The ²F terms of h¹⁵ with Coulomb repulsion in a trap: a test of Hund's first rule by pair counting

15 electrons occupy the 22 states of one l = 5 shell, without spin–orbit coupling. With n_λ the number of pairs of orbital angular momentum λ,
H = 100 n₀ + 45 n₁ + 33 n₂ + 9 n₃ + 3 n₄ − 12 n₅ − 12 n₆ − 21 n₇ − 12 n₈ − 16 n₉ + 29 n₁₀,
scaled and rounded from Coulomb repulsion between nodeless oscillator orbitals, less its monopole part. Bound E, the lowest of the 77 ²F terms, and compare it with the term that Hund's rules pick.

Bounds are rounded outwards (lower ones down, upper ones up), the certificate's collected terms down, and the distance to Hund's term up. Gaps and percentages come from the printed numbers.

Hund's term ⁸T occurs once and contains the determinant with m = 5, …, −5 up and m = 5, 4, 3, 2 down. That has n₀ = 4/11, n₁ = 45/11, n₂ = 20/11, n₃ = 105/11, n₄ = 36/11, n₅ = 202/13, n₆ = 52/11, n₇ ≈ 22.15, n₈ = 68/11, n₉ ≈ 29.67 and n₁₀ = 84/11, so, from the unrounded numbers, E(⁸T) ≈ −659.69.

Minimizing ⟨H⟩ over mean n_λ ≥ 0, under conditions that every state obeys, bounds E from below. Of the 105 pairs, spin 1/2 makes Y = n₁ + n₃ + n₅ + n₇ + n₉ = S(S + 1)/2 + 3·15·13/8 = 147/2 triplets. L = 3 fixes X = 2 n₁ + 6 n₂ + 12 n₃ + 20 n₄ + 30 n₅ + 42 n₆ + 56 n₇ + 72 n₈ + 90 n₉ + 110 n₁₀ at 12 + 15·13·30 = 5862. So E ≥ −1921.5, at n₆ = 87/5, n₇ = 147/2 and n₈ = 141/10. The squares of the charge and spin multipoles of rank k ≤ 10 can't be negative: G_k = 15 + 2 Σ R_k n_λ ≥ 0 and G′_k = 45 + 2 (Σ_(λ odd) − 3 Σ_(λ even)) R_k n_λ ≥ 0, with the 6j symbol R_k = 11(−1)^λ{5 5 λ; 5 5 k}. The seven holes form pairs too. In a channel of w = 2λ + 1 (singlet) or 3(2λ + 1) (triplet) states, reordering the operators counts h_λ = n_λ + w(1 − 2·15/22) ≥ 0 of them, so n₀ ≥ 4/11, n₁ ≥ 36/11, n₂ ≥ 20/11, n₃ ≥ 84/11, n₄ ≥ 36/11, n₅ ≥ 12, n₆ ≥ 52/11, n₇ ≥ 180/11, n₈ ≥ 68/11, n₉ ≥ 228/11 and n₁₀ ≥ 84/11. With v particles unpaired (the seniority), the quasi-spin Casimir gives n₀ = (15 − v)(9 − v)/44. The levels divide into 2 with v = 3, 18 with v = 5 and 57 with v = 7, so n₀ ≤ 18/11.

Each step imposes the violated condition that raises the bound most. Only the closest runners-up are named, and bounds come from the unrounded minima.
1. G₂ = 15 + (390 n₀ + 351 n₁ + 277 n₂ + 176 n₃ + 60 n₄ − 55 n₅ − 149 n₆ − 198 n₇ − 174 n₈ − 45 n₉ + 225 n₁₀)/195 is −85.5 there. Imposing G₂ ≥ 0 gives E ≥ −1070.6, at n₄ ≈ 25.50, n₅ ≈ 25.25, n₆ ≈ 6.00 and n₉ ≈ 48.25. In its place, n₁₀ ≥ 84/11 would give −1575.1, n₃ ≥ 84/11 would give −1692.5 and n₁ ≥ 36/11 would give −1705.5.
2. G₄ = 15 + (234 n₀ + 156 n₁ + 36 n₂ − 69 n₃ − 107 n₄ − 60 n₅ + 36 n₆ + 96 n₇ + 36 n₈ − 108 n₉ + 36 n₁₀)/117 is −64.0 there. Imposing G₄ ≥ 0 gives E ≥ −746.2, at n₂ = 757/50, n₃ ≈ 9.64, n₆ = 409/25, n₇ ≈ 22.91 and n₉ ≈ 40.95. In its place, n₁₀ ≥ 84/11 would give −899.1, G′₉ (which was −45) would give −933.6 and n₁ ≥ 36/11 would give −975.7.
3. G₆ = 15 + (13260 n₀ + 3978 n₁ − 5066 n₂ − 5032 n₃ + 2040 n₄ + 5015 n₅ − 1271 n₆ − 4878 n₇ + 4614 n₈ − 1665 n₉ + 225 n₁₀)/6630 is −34.2 there. Imposing G₆ ≥ 0 gives E ≥ −676.2, at n₃ ≈ 13.82, n₅ ≈ 21.67, n₆ ≈ 18.55, n₇ ≈ 17.01, n₉ ≈ 21.00 and n₁₀ ≈ 12.95. In its place, n₅ ≥ 12 would give −710.8.
4. Imposing n₀ ≥ 4/11 gives E ≥ −662.8, at n₀ = 4/11, n₃ ≈ 13.77, n₅ ≈ 20.91, n₆ ≈ 18.77, n₇ ≈ 16.84, n₉ ≈ 21.98 and n₁₀ ≈ 12.36. In its place, n₈ ≥ 68/11 would give −672.0.
5. Imposing n₈ ≥ 68/11 gives E ≥ −658.6, at n₀ = 4/11, n₃ ≈ 17.19, n₅ ≈ 17.62, n₆ ≈ 14.24, n₇ ≈ 16.97, n₈ = 68/11, n₉ ≈ 21.73 and n₁₀ ≈ 10.71. In its place, G′₃ (which was −20) would give −661.3.
6. Imposing n₄ ≥ 36/11 gives E ≥ −657.8, at n₀ = 4/11, n₃ ≈ 15.86, n₄ = 36/11, n₅ ≈ 16.64, n₆ ≈ 10.90, n₇ ≈ 19.74, n₈ = 68/11, n₉ ≈ 21.25 and n₁₀ ≈ 10.78. In its place, G₉ (which was −9.4) would give −658.0.
7. Imposing n₂ ≥ 20/11 gives E ≥ −657.2, at n₀ = 4/11, n₂ = 20/11, n₃ ≈ 13.92, n₄ = 36/11, n₅ ≈ 17.01, n₆ ≈ 9.88, n₇ ≈ 20.03, n₈ = 68/11, n₉ ≈ 22.54 and n₁₀ ≈ 9.98. In its place, n₁ ≥ 36/11 would give −657.2.
8. Imposing n₁ ≥ 36/11 gives E ≥ −656.6, at n₀ = 4/11, n₁ = 36/11, n₂ = 20/11, n₃ ≈ 11.80, n₄ = 36/11, n₅ ≈ 12.61, n₆ ≈ 13.36, n₇ ≈ 17.23, n₈ = 68/11, n₉ ≈ 28.58 and n₁₀ ≈ 6.51. In its place, G₉ (which was −4.0) would give −656.9.
9. Imposing n₁₀ ≥ 84/11 gives E ≥ −643.1, at n₀ = 4/11, n₁ = 36/11, n₂ = 20/11, n₃ ≈ 9.66, n₄ = 36/11, n₅ = 443/26, n₆ = 269/22, n₇ ≈ 16.60, n₈ = 68/11, n₉ ≈ 26.93 and n₁₀ = 84/11. In its place, G′₃ (which was −3.4) would give −656.3.
10. G₅ = 15 − (156 n₀ + 78 n₁ − 22 n₂ − 72 n₃ − 40 n₄ + 33 n₅ + 59 n₆ − 6 n₇ − 66 n₈ + 45 n₉ − 9 n₁₀)/78 is −2.50 there. Imposing G₅ ≥ 0 gives E ≥ −643.1, at n₀ = 4/11, n₁ = 36/11, n₂ = 20/11, n₃ ≈ 8.91, n₄ = 117/22, n₅ = 423/26, n₆ = 112/11, n₇ ≈ 18.36, n₈ = 68/11, n₉ ≈ 26.69 and n₁₀ = 84/11.
Now all 31 hold. For a certificate, subtract the conditions with rounded multipliers, collect terms, and give all 105 pairs the lowest coefficient:
H ≥ H − 17.116 G₂ − 3.7466 G₄ − 56.02 h₀ − 3.8523 h₈ − 5.5958 h₂ − 12.892 h₁ − 11.95 h₁₀ − 0.0074044 G₅ + 5.8472 (Y − 147/2) + 0.055659 (X − 5862)
≥ −881.2865 + 2.2696 n₀ + 2.2696 n₁ + 2.2697 n₂ + 2.2695 n₃ + 2.2692 n₄ + 2.2690 n₅ + 2.2688 n₆ + 2.2687 n₇ + 2.2688 n₈ + 2.2690 n₉ + 2.2696 n₁₀
≥ −881.2865 + 105·2.2687 ≥ −643.1.

The best ²F vector in 2,712 determinants, with n_λ ≈ 0.43, 3.84, 2.47, 9.28, 5.01, 15.03, 7.30, 19.90, 8.56, 25.45, 7.72, gives E ≤ −575.3. Its excess of 67.8 over −643.1 comes from the certificate's terms (multiplier times value in the unrounded state), led by 17.116·1.60 for G₂ (40%), 3.7466·4.07 for G₄ (22%), 3.8523·2.38 for h₈ (14%), 12.892·0.567 for h₁ (11%) and 56.02·0.0706 for h₀ (6%). The linear program (10 ms) leaves a gap of 80% of 84.4, that vector's distance to ⁸T. For O cubic in the fermion operators, O†O + OO† ≥ 0 has no three-body part. These T1 and T2 conditions (0.2 s) raise the bound to −606.9 (gap 37%).
So 52.7 ≤ E − E(⁸T) ≤ 84.4, with the lower bound from the run with T1 and T2, whose own certificate isn't printed. The ²F terms obey Hund's first rule, as is proved from step 5 on.

Lower and upper bounds on the lowest term of each of these types, measured from ⁸T:
term | how many | linear program | + T1, T2 | at most
²S | 11 | 17.2 | 56.5 | 109.0
²P | 36 | 17.1 | 55.4 | 84.5
²D | 59 | 16.9 | 54.0 | 85.0
²F | 77 | 16.5 | 52.7 | 84.4
²G | 94 | 16.1 | 51.3 | 82.3
²H | 108 | 15.5 | 50.0 | 79.6
²I | 114 | 14.8 | 48.6 | 79.1
²K | 119 | 14.1 | 47.1 | 76.0
²L | 120 | 13.2 | 45.5 | 74.2